Spectral gap of a quantum graph with eleven vertices and twelve wires

The wires are AB, CJ, DE, DG of length 1; AF, AI, BC, BD, DF, GK of length 2; CF, GH of length 3. The Hamiltonian is −d²/dx², with ψ continuous and outgoing slopes that add up to zero at each vertex, so λ₁ = 0. Bound the gap λ₂. Does deleting a wire raise it or lower it?

Bounds are rounded outwards (lower ones down, upper ones up). Percentages and ratios come from the printed bounds.

Cutting AI, CJ, DE, DG, GH or GK disconnects the graph, so rearrangement compares it only with an interval of the same length 22 (Nicaise): λ₂ ≥ π²/484 ≥ 0.0203.

From above, take ψ linear on each wire, with A = −4, B = −3, C = −5, D = 2, E = 2, F = −3, G = 6, H = 10, I = −5, J = −5, K = 7.

wire | ℓ | ∫ψ′² | ∫ψ | ∫ψ²
AB | 1 | 1 | −7/2 | 37/3
AF | 2 | 1/2 | −7 | 74/3
AI | 2 | 1/2 | −9 | 122/3
BC | 2 | 2 | −8 | 98/3
BD | 2 | 25/2 | −1 | 14/3
CF | 3 | 4/3 | −12 | 49
CJ | 1 | 0 | −5 | 25
DE | 1 | 0 | 2 | 4
DF | 2 | 25/2 | −1 | 14/3
DG | 1 | 16 | 4 | 52/3
GH | 3 | 16/3 | 24 | 196
GK | 2 | 1/2 | 13 | 254/3
all | 22 | 313/6 | −7/2 | 1487/3

With its mean removed, λ₂ ≤ (313/6)/(1487/3 − (−7/2)²/22) = 13772/130709 ≤ 0.1054.

On all such functions, ∫ψ′² − 0.102∫ψ² has the diagonal (1.83, 1.83, 1.629, 2.796, 0.966, 1.095, 1.629, 0.2313, 0.432, 0.966, 0.432) and the off-diagonals −1.017 for ℓ = 1, −0.534 for ℓ = 2 and −0.3843 for ℓ = 3. Of its pivots 1.83, 1.26, 1.40, 2.53, 0.558, 0.310, 0.066, −2.00, 0.591, 0.576, 0.021, one is negative, so these functions' gap exceeds 0.102. The rest of a general ψ vanishes at the vertices, adds its energy without a cross term, and costs at least π²/9. By Cauchy–Schwarz, 1/λ₂ ≤ 1/0.102 + 9/π², so λ₂ ≥ 0.09332. Dividing the wires into equal elements, the same two arguments give:

length | nodes | lower | upper | width/upper | time
1 | 21 | 0.0989 | 0.1000 | 1.1% | 2 ms
1/2 | 43 | 0.09912 | 0.09938 | 0.26% | 4 ms
1/4 | 87 | 0.099163 | 0.099226 | 0.063% | 9 ms
1/8 | 175 | 0.099171 | 0.099188 | 0.017% | 30 ms

On a wire of length ℓ, a solution of energy k² is fixed by its end values, which allows an exact count. The number of levels below k² is Σ⌊kℓ/π⌋ plus the number of negative Gaussian pivots of the vertex matrix with diagonal Σ cot kℓ and off-diagonals −1/sin kℓ.

Here every kℓ is below π, so only the pivots count.

k | pivots, A to K | count
0.31491 | 5.81, 4.02, 4.45, 8.05, 1.78, 0.956, 0.128, −11.2, 1.76, 1.79, 0.00018 | 1
0.31492 | 5.81, 4.02, 4.45, 8.05, 1.78, 0.956, 0.127, −11.3, 1.76, 1.79, −1.2×10⁻⁵ | 2

The count alone gives 0.0991683 ≤ λ₂ ≤ 0.0991747, and its lower bound is 4.9 times the first one. The elements' best lower bound is sharper, so in all 0.099171 ≤ λ₂ ≤ 0.0991747.

Deleting a wire removes both a connection and some length. The same count is repeated for each wire that lies on a loop.

deleted | trial ψ at its vertices | new λ₂ ≥ | new λ₂ ≤ | change of midpoint
BD | −3, 2 | 0.060217 | 0.060218 | −39%
DF | 2, −3 | 0.063086 | 0.063087 | −36%
BC | −3, −5 | 0.093056 | 0.093057 | −6.2%
CF | −5, −3 | 0.10333 | 0.10334 | +4.2%
AB | −4, −3 | 0.089183 | 0.089184 | −10%
AF | −4, −3 | 0.099426 | 0.099427 | +0.26%

Among these, the largest rise is 4.2%, for CF, and the largest fall is 39%, for BD.